The dipole moment μ_z of 8-oxoguanine from energy bounds alone

8-Oxoguanine, C₅H₅N₅O₂, has the SMILES Nc1nc2[nH]c(=O)[nH]c2c(=O)[nH]1, whose order numbers its heavy atoms. It is held planar, with these (y, z) in Å: N1 (1.11, 2.90), C2 (0.54, 1.66), N3 (1.32, 0.60), C4 (0.64, −0.57), N5 (1.20, −1.83), C6 (0.20, −2.83), O7 (0.37, −4.03), N8 (−0.99, −2.11), C9 (−0.73, −0.74), C10 (−1.61, 0.38), O11 (−2.83, 0.44), N12 (−0.83, 1.59), H on N1 (2.12, 2.95), H on N1 (0.58, 3.75). The other hydrogens lie on the outer bisectors, with N–H = 1.01 Å. Ĥ is the Coulomb Hamiltonian of 16 π electrons (70 more are frozen) in 10 orbitals: π₁² π₂² π₃² π₄² π₅² π₆² π₇² π₈² of Hartree–Fock (RHF) in 6-31G, and the lowest 2 of the 4 virtual π combinations closest to the STO-3G space. Its rounded integrals define a finite-basis problem, not the continuum one. Energies are in mEh, with totals counted from E(RHF) = −613.996 Eh. The Fock levels are π₁ −687, π₂ −638, π₃ −572 (28% on O11), π₄ −519 (27% on O7), π₅ −475 (43% on N8), π₆ −451 (34% on N1), π₇ −413 (33% on N3), π₈ −298 (30% on C9), π₉ 162 (31% on C4) and π₁₀ 206 (34% on C2). Percentages are uncertified weights of orbitals on atoms and, below, of vectors in excitations i → a of the RHF determinant (only the largest are listed).

ψ is the lowest of 825 ¹A′ states (in Cs), and A is the dipole moment μ_z, Σqz over all charges q, about the centre of nuclear charge (in D). Operators are projected on these states. Enclose ⟨A⟩ in ψ from the concavity of the lowest energy of Ĥ + λA, using a sharp floor under the second level and these trial states, found anew at each λ in fixed orbitals: Ritz vectors in the Hartree–Fock determinant's Krylov spaces. Bounds are rounded outwards. Widths are taken from the printed bounds; other table entries, intermediate steps and diagnostics use unrounded values.

As exceptions, the worked example's bounds on ⟨A⟩, its δ, each λ* and ratios quoted in the text come from the printed numbers. The Ritz bound U is rounded up, and Temple's L down.

Shell by shell, RHF gives 6.331 (frozen electrons) − 2×0.575 (π₁) + 2×1.247 (π₂) − 2×5.296 (π₃) + 2×4.979 (π₄) + 2×5.597 (π₅) − 2×8.721 (π₆) + 2×1.140 (π₇) + 2×2.293 (π₈) ≈ 7.66. A's spectrum lies between A₋ = −58 and A₊ = 44. With ψ as a trial state, the lowest ¹A′ level of Ĥ + λ(A − 7.7) obeys E₀(λ) ≤ E₀(0) + λ(⟨A⟩ − 7.7). So ⟨A⟩ is enclosed by a Ritz bound U ≥ E₀(0) and Temple's L = E − σ²/(β − E) ≤ E₀(±λ), where E and σ are a trial state's mean energy and spread. β is the second level (at λ = 0, 78% π₈ → π₉) rounded down, and is proved by an untimed Cholesky factorization after lifting the lowest state. λ is in mEh per D.

Krylov 4 (4 functions) has U = −31.080. At λ = 2, L = −31.8259 − 17.601²/(228 + 31.8259) ≈ −33.019, so ⟨A⟩ ≥ 7.7 + (−33.019 + 31.080)/2 ≈ 6.7. At λ = −2, L = −31.2729 − 15.229²/(236 + 31.2729) ≈ −32.141, so ⟨A⟩ ≤ 7.7 + (−31.080 + 32.141)/2 ≈ 8.3.
λ | E | σ | β | L | ⟨A⟩
−10 | −41.113 | 30.3 | 223 | −44.594 | ≤ 9.1
−5 | −33.264 | 18.8 | 235 | −34.579 | ≤ 8.4
−2 | −31.273 | 15.2 | 236 | −32.141 | ≤ 8.3
−1 | −31.062 | 15.0 | 235 | −31.912 | ≤ 8.6
−0.5 | −31.042 | 15.1 | 234 | −31.909 | ≤ 9.4
0 | −31.081 | 15.4 | 234 | −31.975 | –
0.5 | −31.177 | 15.8 | 233 | −32.120 | ≥ 5.6
1 | −31.333 | 16.3 | 231 | −32.344 | ≥ 6.4
2 | −31.826 | 17.6 | 228 | −33.019 | ≥ 6.7
5 | −34.819 | 23.4 | 214 | −37.016 | ≥ 6.5
10 | −45.328 | 36.1 | 171 | −51.344 | ≥ 5.6

Summed over excited states, the uncertified curvature −E₀″(0) is χ = 2×2.04²/265 (78% π₈ → π₉) + 2×2.52²/313 (75% π₈ → π₁₀) + 2×4.57²/365 (69% π₇ → π₉) + 2×2.35²/381 (70% π₆ → π₉) + … ≈ 0.255. If the uncertainty δ = U − L(0) = 0.895 and χ stayed constant, ±λ would give a width of 2δ/λ + χλ, which is least, 1.4, at λ* = √(1.790/0.255) ≈ 2.6. Of the actual 1.6, rounding aside, about 48% comes from the errors of L, 34% from curvature and the rest from the error of U. Upper bounds E cannot replace L: doing so at λ = ±0.2 would claim [7.542, 7.589], and miss the true 7.522.

For each trial space, trying round λ in a range set by λ*, the excitation gap and A's spread, and with the width in units of 0.139, the distance from RHF's 7.661 to the uncertified true 7.522:
trial | dimension | ms each | δ | λ* | best λ tried | lower | upper | width
RHF | 1 | <0.1 | 130 | 32 | ±10 | −14 | 24 | 270
Krylov 2 | 2 | 0.9 | 11 | 9.3 | 5, −10 | 4.0 | 10.5 | 47
Krylov 4 | 4 | 2 | 0.90 | 2.6 | ±2 | 6.7 | 8.3 | 12
Krylov 6 | 6 | 2 | 0.19 | 1.2 | ±1 | 7.16 | 7.82 | 4.7
Krylov 8 | 8 | 3 | 0.027 | 0.46 | ±0.5 | 7.39 | 7.64 | 1.8
Krylov 12 | 12 | 4 | 0.00034 | 0.052 | ±0.05 | 7.508 | 7.535 | 0.19

From Krylov 4 to Krylov 12, δ shrinks 2600-fold and the width 59-fold. The RHF value, 7.6605, is first excluded by Krylov 8, and Krylov 12 proves that correlation in this space lowers ⟨A⟩ by 0.125 to 0.153 D. ⟨A⟩ is positive, as Krylov 2 is the first to prove. Of the uncertified shift, −0.139, changes of occupation (chiefly π₃ −0.011, π₇ −0.010, π₈ −0.026, π₉ +0.037 and π₁₀ +0.033) supply −0.228. The other 0.089 is off-diagonal, A_pq times the density matrix, with its largest terms from π₈–π₁₀ (2×3.35×(−0.0208) ≈ −0.14), π₇–π₈ (2×5.26×0.00615 ≈ 0.065) and π₄–π₇ (2×7.76×0.00376 ≈ 0.058).